Casimir bounds for Mn₈Fe as a centred cube

Sites 1…8 are Mn²⁺ (s = 5/2); site 9 is Fe³⁺ (s = 5/2). H = Σ J Sᵢ·Sⱼ over 20 bonds (model values, cm⁻¹):
J = 10 on 1–9, 2–9, 3–9, 4–9, 5–9, 6–9, 7–9, 8–9
J = 3 on 1–2, 1–4, 1–6, 2–3, 2–7, 3–4, 3–8, 4–5, 5–6, 5–8, 6–7, 7–8
Bound E₀, the lowest of its 1.0×10⁷ energies, by splitting H into solvable pieces.

Bounds are rounded outwards (lower ones down, upper ones up). Gaps, the slack and its shares come from the printed numbers.

If H is a sum of pieces, E₀ is at least the sum of their lowest eigenvalues. S(A) sums the spins on the sites A, so S(A)² = Σ s(s+1) + 2Σ Sᵢ·Sⱼ. Two such spins of sizes a and b, coupled to c (written a ⊗ b → c), have S(A)·S(B) = [c(c+1) − a(a+1) − b(b+1)]/2. Images are under the 48 symmetries generated by (1 2)(3 4)(5 8)(6 7), (1 2)(3 6)(4 7)(5 8) and (1 4 3 2)(5 8 7 6).

Minimizing each bond, E₀ ≥ −12×3×(5/2)×(5/2 + 1) − 8×10×(5/2)×(5/2 + 1) = −1015. That would need S₉·S(1…8) = −8×8.75 = −70, below its minimum −52.5.

A star is a site with some of its neighbours. A linear program shares the couplings among stars:
  8.5 S₉·S(1…8) ≥ −8.5×(5/2)×(20 + 1) = −446.25
  1.5 S₁·S(2,4,6,9) ≥ −1.5×(5/2)×(10 + 1) = −41.25 [8 images]
Pairs in several pieces get their full J: 2×1.5 = 3 on 1–2; 8.5 + 1.5 = 10 on 1–9 (and pairs equivalent by symmetry). So E₀ ≥ −446.25 − 8×41.25 = −776.25. No weights do better: ⟨Sᵢ·Sⱼ⟩ = −335/48 on 1–2, 1–4, 1–6, 2–3, 2–7, 3–4, 3–8, 4–5, 5–6, 5–8, 6–7, 7–8; −6.5625 on 1–9, 2–9, 3–9, 4–9, 5–9, 6–9, 7–9, 8–9 obeys all such inequalities at this energy. But it makes S(1,2,9)² = 26.25 + 2×(−335/48 − 2×6.5625) = −335/24, below its minimum 0.75.

Adding triangles:
  S₉·S(1…8) ≥ −(5/2)×(20 + 1) = −52.5
  1.5 S(1,2,9)² ≥ 1.5×(1/2)×(3/2) = 1.125 [12 images]
Pairs in several pieces get their full J: 3×3 + 1 = 10 on 1–9 (and pairs equivalent by symmetry). Subtract the squares' s(s+1) terms, 54×8.75 = 472.5. So E₀ ≥ −52.5 + 12×1.125 − 472.5 = −511.5. Bicliques such as S(1,3)·S(2,4,9) gain nothing.

S(A)², S(B)² and S(A)·S(B) commute, so mixed pieces are solvable too, bonded or not:
  (37/4) S₉·S(1…8) + (21/20) S(1…8)² is least at 5/2 ⊗ 11 → 17/2: (37/4)×(−30) + (21/20)×132 = −1389/10
  −(21/20) S₁·S(3,5,7,8,9) + (9/40) S(3,5,7,8,9)² is least at 5/2 ⊗ 11/2 → 8: −(21/20)×(55/4) + (9/40)×(143/4) = −1023/160 [8 images]
  −(9/10) S₁·S₃ ≥ −(9/10)×(5/2)×(5/2) = −45/8; likewise S₁·S₅, S₁·S₇, S₂·S₄, S₂·S₆, S₂·S₈, S₃·S₅, S₃·S₇, S₄·S₆, S₄·S₈, S₅·S₇ and S₆·S₈
Pairs in several pieces get their full J: 21/10 + 2×9/20 = 3 on 1–2; 21/10 + 2×9/20 − 9/10 − 2×21/20 = 0 on 1–3; 21/10 − 2×21/20 = 0 on 1–8; 37/4 + 4×9/20 − 21/20 = 10 on 1–9 (and pairs equivalent by symmetry). Subtract the squares' s(s+1) terms, (87/5)×(35/4) = 609/4. So E₀ ≥ −1389/10 − 8×1023/160 − 12×45/8 − 609/4 = −2049/5.

Any state's mean energy bounds E₀ from above. A collinear state with 9 down frustrates 1–2, 1–4, 1–6, 2–3, 2–7, 3–4, 3–8, 4–5, 5–6, 5–8, 6–7, 7–8 and gives −8×62.5 + 12×18.75 = −275. In a coupled state Sᵢ acts as gᵢS(A) (projection theorem), with g = 1 at first. Joining A to B adds the energy K times the product S(A)·S(B), where K = Σ J gᵢgⱼ over the bonds between them:
  Align S(1,3,5,7) to 10: g = 1/4.
  Align S(2,4,6,8) to 10: g = 1/4.
  S(1,3,5,7) with S(2,4,6,8), 10 ⊗ 10 → 11: product (132 − 110 − 110)/2 = −44, K = 12×3×(1/4)×(1/4) = 2.25, energy −99; g scales by 1/2 and 1/2.
  S(1…8) with S₉, 11 ⊗ 5/2 → 17/2: product (80.75 − 132 − 8.75)/2 = −30, K = 8×10×(1/8) = 10, energy −300.
So E₀ ≤ −99 − 300 = −399, with S = 17/2.

method | certified E₀ | relative gap to −400.82
20 bonds | ≥ −1015.00 | 153%
+ 335 stars | ≥ −776.25 | 94%
+ 12 triangles | ≥ −511.50 | 28%
+ 50 bicliques | ≥ −511.50 | 28%
21 pieces as above | ≥ −409.80 | 2.2%
best mixed pieces found (<0.1 s) | ≥ −409.51 | 2.2%
SDP, ⟨O†O⟩ ≥ 0 for O linear in the spins (4 moments, <0.1 s) | ≥ −509.45 | 27%
SDP, O quadratic (38 moments, 0.1 s) | ≥ −402.19 | 0.34%
collinear | ≤ −275.00 | 31%
coupled | ≤ −399.00 | 0.45%
matrix-product state (80 multiplets kept, S = 15/2, 4 s) | ≤ −400.82 | 0

Uncertified ⟨Sᵢ·Sⱼ⟩, averaged over images, in the matrix-product state (coupled state in brackets): −3.50 (−2.75) on 1–2, −3.44 (−3.75) on 1–9. The last split's slack, −400.82 + 409.8 = 8.98, divides among its pieces by how far their means in that state (from unrounded correlations) exceed their minima:
piece | mean | minimum | share with images
−1.05 S₁·S(3,5,7,8,9) + 0.225 S(3,5,7,8,9)² | −5.386 | −1023/160 | 90%
−0.9 S₁·S₃ | −5.554 | −5.625 | 9%
9.25 S₉·S(1…8) + 1.05 S(1…8)² | −138.839 | −138.9 | 1%